A one-dimensional mixture of three Bose gases and one Fermi gas with contact repulsion

Spinless particles fill an infinite line, with ħ = 1, total density 1 and pair potentials λc δ(x − x′). We bound the ground-state energy per particle, E, at λ = 0.02, 0.1, 1 and 10.

Species | Density | Mass | c with A | c with B | c with C | c with D
A (boson) | 0.1 | 1 | 2 | 2 | 2 | 1
B (boson) | 0.4 | 2 | 2 | 6 | 1 | 6
C (boson) | 0.2 | 2 | 2 | 1 | 6 | 5
D (fermion) | 0.3 | 2 | 1 | 6 | 5 | –

Bounds on E and e(γ) are rounded outwards (lower ones down, upper ones up). Gaps come from the printed numbers.

A Lieb–Liniger gas of density n, inverse mass μ and coupling g has the energy density μn³e(γ)/2, with γ = g/(μn). Here e rises from γ at weak coupling to π²/3, and is enclosed from its integral equation, at the unrounded γ. The lowest state of any symmetry is bosonic, so this is a lower bound for any set of species that share μ and g. Split H into such pieces, where the μ's of those that hold a species add to at most its 1/mass, and the g's of those that hold a pair to at most its λc. The pieces' energies add to a lower bound. Like fermions never meet, so their coupling counts as ∞.

λ | Piece | n | μ | g | γ | e(γ) ≥ | Energy
0.02 | ABCD | 1 | 0.03 | 0.02 | 0.667 | 0.4640 | 0.00696
0.02 | AB | 0.5 | 0.38 | 0.00075 | 0.00395 | 0.003819 | 0.00009
0.02 | AC | 0.3 | 0.42 | 0.01925 | 0.153 | 0.1289 | 0.00073
0.02 | BD | 0.7 | 0.09 | 0.09925 | 1.58 | 0.8926 | 0.01378
0.02 | CD | 0.5 | 0.043 | 0.08 | 3.72 | 1.525 | 0.00410
0.02 | C | 0.2 | 0.007 | 0.00075 | 0.536 | 0.3876 | 0.00001
0.02 | D | 0.3 | 0.337 | ∞ | ∞ | 3.289 | 0.01496
So E ≥ 0.0406. Unused coupling: AB 0.01925, AC 0.00075, BD 0.00075.
0.1 | ABCD | 1 | 0.098 | 0.1 | 1.02 | 0.6490 | 0.0318
0.1 | AB | 0.5 | 0.11 | 0.012 | 0.218 | 0.1780 | 0.0012
0.1 | AC | 0.3 | 0.27 | 0.0879 | 1.09 | 0.6801 | 0.0025
0.1 | BD | 0.7 | 0.287 | 0.488 | 2.43 | 1.190 | 0.0586
0.1 | CD | 0.5 | 0.115 | 0.4 | 6.96 | 2.037 | 0.0146
0.1 | A | 0.1 | 0.522 | 0.0001 | 0.00192 | 0.001853 | 5×10⁻⁷
0.1 | C | 0.2 | 0.017 | 0.0121 | 3.56 | 1.488 | 0.0001
So E ≥ 0.108. Unused coupling: AB 0.088, AC 0.0121, BD 0.012.
1 | ABCD | 1 | 0.22 | 1 | 4.55 | 1.6899 | 0.1859
1 | AC | 0.3 | 0.28 | 0.96 | 11.4 | 2.4025 | 0.0091
1 | BD | 0.7 | 0.28 | 5 | 25.5 | 2.8317 | 0.1360
1 | A | 0.1 | 0.5 | 0.04 | 0.800 | 0.53712 | 0.0001
So E ≥ 0.331. Unused coupling: AB 1, AC 0.04, CC 4.04, CD 4.
10 | ABCD | 1 | 0.5 | 10 | 20.0 | 2.724 | 0.6810
10 | A | 0.1 | 0.5 | 10 | 200 | 3.225 | 0.0008
So E ≥ 0.681. Unused coupling: AB 10, AC 10, BB 50, BD 50, CC 50, CD 40.

From above, a group of species shares one Lieb–Liniger wavefunction, with μ averaged over its particles and g over its pairs. Groups that overlap are independent, and add the mean field λc n n′ for each two of their species. Separate domains divide the line; n is then the density inside one, and its energy is weighted by its share.

λ | Group | Domain (share) | n | μ | g | γ | e(γ) ≤ | Energy
0.02 | A | 1 (1) | 0.1 | 1 | 0.04 | 0.400 | 0.3030 | 0.00015
0.02 | B | 1 (1) | 0.4 | 0.5 | 0.12 | 0.600 | 0.4259 | 0.00681
0.02 | C | 1 (1) | 0.2 | 0.5 | 0.12 | 1.20 | 0.7334 | 0.00147
0.02 | D | 1 (1) | 0.3 | 0.5 | ∞ | ∞ | 3.290 | 0.02221
Mean field adds 0.02500, so E ≤ 0.0557.
0.1 | A | 1 (1) | 0.1 | 1 | 0.2 | 2.00 | 1.051 | 0.0005
0.1 | B | 1 (1) | 0.4 | 0.5 | 0.6 | 3.00 | 1.353 | 0.0216
0.1 | C | 1 (1) | 0.2 | 0.5 | 0.6 | 6.00 | 1.919 | 0.0038
0.1 | D | 1 (1) | 0.3 | 0.5 | ∞ | ∞ | 3.290 | 0.0222
Mean field adds 0.1250, so E ≤ 0.174.
1 | A | 1 (0.43) | 10/43 | 1 | 2 | 8.60 | 2.202 | 0.0060
1 | D | 1 (0.43) | 30/43 | 0.5 | ∞ | ∞ | 3.290 | 0.1201
1 | B | 2 (0.57) | 40/57 | 0.5 | 6 | 17.1 | 2.645 | 0.1303
1 | C | 2 (0.57) | 20/57 | 0.5 | 6 | 34.2 | 2.938 | 0.0181
Mean field adds 0.2101, so E ≤ 0.485.
10 | A | 1 (0.12) | 5/6 | 1 | 20 | 24.0 | 2.807 | 0.0975
10 | BC | 2 (0.58) | 30/29 | 0.5 | 340/9 | 73.0 | 3.117 | 0.5004
10 | D | 3 (0.3) | 1 | 0.5 | ∞ | ∞ | 3.290 | 0.2468
So E ≤ 0.845.

Method | λ = 0.02 | λ = 0.1 | λ = 1 | λ = 10
E ≥, pieces of one species (0.03 s per λ) | 0.0306 | 0.048 | 0.076 | 0.082
E ≥, pieces of up to two species (0.1 s) | 0.0382 | 0.095 | 0.243 | 0.297
E ≥, pieces of up to three species (0.2 s) | 0.0402 | 0.106 | 0.308 | 0.507
E ≥, pieces of up to four species (0.2 s) | 0.0406 | 0.108 | 0.331 | 0.681
E ≤, all independent | 0.0557 | 0.174 | 1.327 | 12.583
E ≤, one group | 0.9048 | 0.905 | 0.905 | 0.905
E ≤, all apart | 0.1165 | 0.263 | 0.650 | 0.855
E ≤, best grouping | 0.0557 | 0.174 | 0.485 | 0.845
best gap/upper bound | 27% | 38% | 32% | 19%